Local-energy lower bounds in the S sector of charges −2, −1, +2 with masses 1, 3, 6

Particles 1, 2 and 3 have charges −2, −1, +2 and masses 1, 3, 6, and move in continuous space. With ħ = 1,
H = p₁²/2 + p₂²/6 + p₃²/12 − 4/r₁ − 2/r₂ + 2/r₁₂,
where r₁ and r₂ are measured from particle 3 and p₃ = −p₁ − p₂.
The S sector has L = 0 and even parity. Its continuum starts at E∞ = −48/7, the 1s energy of the pair (1, 3), whose reduced mass is 6/7. Bound the bottom E₁ of its spectrum from below without knowing any higher level, with gaps relative to |E∞|.

Bounds and the final range are rounded outwards (lower ends down, upper ends up). Gaps come from the printed numbers.

Barta's inequality. Take φ = exp(−S), which needn't be normalizable. Writing ψ = φf gives ⟨H⟩ = ∫ |φ|² Σᵢ|∇ᵢf|²/(2mᵢ) + ⟨Hφ/φ⟩, so E₁ is at least the infimum of the local energy Hφ/φ = V + Σᵢ(ΔᵢS − |∇ᵢS|²)/(2mᵢ). The poles of the potential V cancel if S's slope in each distance is exactly that pair's reduced mass times its attraction, here (6/7) × 4, 2 × 2 and −0.75 × 2. That gives S₀ = (24/7)r₁ + 4r₂ − 1.5r₁₂ and, with θᵢ the angle at particle i,
Hφ/φ = −173/14 + (36/7) cos θ₁ + 2 cos θ₂ − (16/7) cos θ₃.
This is least on a straight line, since a stationary triangle would need all three cosines' coefficients to share a strict sign. With particle 1, 2 or 3 in the middle it is −249/14, −11.5 or −41/14, so E₁ ≥ −249/14. Dropping the repulsion and p₃² gives −14, which is better. From above, 126 Hylleraas terms give E₁ ≤ −7.0255.

Cubic corrections. Take S = S₀ + P/(ℓ² + r₁² + r₂²) with ℓ = 0.6, where the cubic P leaves those slopes unchanged wherever two particles meet. Hφ/φ is concave in P, so the best P solves a convex problem. Its terms were dropped one at a time, always the one least missed on a sample of triangles. The table admits them in the reverse order, and gives the best bound so far:
term added | E₁ ≥ | gap/|E∞|
r₁₂² | −249/14 | 1.6
r₂(r₁² − r₁₂²) | −14.32 | 1.1
r₁³ | −12.18 | 0.75
r₂³ | −12.07 | 0.74
r₁₂³ | −11.84 | 0.70
r₁(r₂² − r₁₂²) | −11.56 | 0.66
[r₁r₂(r₁ + r₂ − r₁₂) + r₁₂(r₁² + r₂²)/2] | −10.38 | 0.49
r₁² | −10.06 | 0.44
r₂² | −9.89 | 0.42
r₁₂(r₁² − r₂²) | −9.89 | 0.42
With all the terms, ℓ = 0.1 gives −10.65, ℓ = 0.3 gives −10.12, ℓ = 1 gives −9.98 and ℓ = 3 gives −12.7.

Certificates. Clearing denominators turns Hφ/φ − E into a polynomial of degree 11, and its Bernstein coefficients are checked to be nonnegative on boxes of size and shape that cover all triangles, however large. With P's coefficients rounded, which can cost a little,
P = 0.32r₁₂² − 1.2r₂(r₁² − r₁₂²) proves E₁ ≥ −14.32;
P = 0.64r₁₂² − 0.86r₁³ − 0.64r₂(r₁² − r₁₂²) proves E₁ ≥ −12.24;
P = 0.62r₁² + 0.61r₂² + 0.48r₁₂² − 2.1r₁³ − 2r₂³ − r₁₂³ − 1.6r₁(r₂² − r₁₂²) − 1.8r₂(r₁² − r₁₂²) + 1.6[r₁r₂(r₁ + r₂ − r₁₂) + r₁₂(r₁² + r₂²)/2] proves E₁ ≥ −10.04. On a few triangles, the local energy of S₀ compares as follows with that for the last P, whose three parts use the unrounded slopes:
r₁, r₂, r₁₂ | Hφ/φ for S₀ | S's three slopes | V | terms linear in S | quadratic term | Hφ/φ
0.2, 0.4, 0.4 | −9.9 | 3.38, 3.46, −0.129 | −20.00 | 22.27 | −9.92 | −7.65
0.2, 0.4, 0.6 | −2.9 | 3.64, 3.81, −0.114 | −21.67 | 24.64 | −8.48 | −5.51
0.2, 1, 1.2 | −2.9 | 3.66, 2.26, 0.237 | −20.333 | 22.491 | −8.815 | −6.657
0.4, 0.2, 0.2 | −11.5 | 2.62, 3.93, −0.600 | −10.0 | 13.1 | −9.1 | −6.0
0.4, 2, 2 | −10.1 | 3.48, 1.69, 0.475 | −10.0 | 10.3 | −8.4 | −8.1
0.6, 0.8, 1 | −7.7 | 2.47, 2.54, 0.553 | −7.2 | 4.9 | −6.6 | −8.9
1, 0.4, 0.8 | −9.7 | 1.24, 3.84, 0.374 | −6.50 | 6.23 | −5.47 | −5.74
1.2, 1.6, 2 | −7.7 | 2.24, 2.21, 0.621 | −3.6 | 2.0 | −5.6 | −7.2

What holds the cubic bound down at ℓ = 0.6. The dual optimum (uncertified) is a distribution over the triangles where Hφ/φ is least. Each row merges nearby triangles and shows the heaviest:
weight | r₁, r₂, r₁₂
53% | 0.441, 0.568, 0.856
15% | 0.201, 0.201, ≈ 0 (flat)
13% | infinitely large, as 1.00 : 1.00 : ≈ 0 (flat)
8% | 0.478, ≈ 0, 0.478 (flat)
8% | infinitely large, as ≈ 0 : 1.00 : 1.00 (flat)
3% | ≈ 0, 0.568, 0.568 (flat)
< 1% | all others

Higher degrees. Take S = S₀ + P/(ℓ² + r₁² + r₂²)ⁿ, with P of degree 2n + 1 and ℓ from a coarse scan:
n | coefficients | ℓ | E₁ ≥ | gap/|E∞| | seconds
1 | 10 | 0.6 | −9.89 | 0.42 | 0.6
2 | 40 | 0.6 | −7.463 | 0.064 | 3
3 | 98 | 0.6 | −7.1067 | 0.012 | 30
So −7.1067 ≤ E₁ ≤ −7.0255. The binding energy lies between 0.1683 and 0.2496.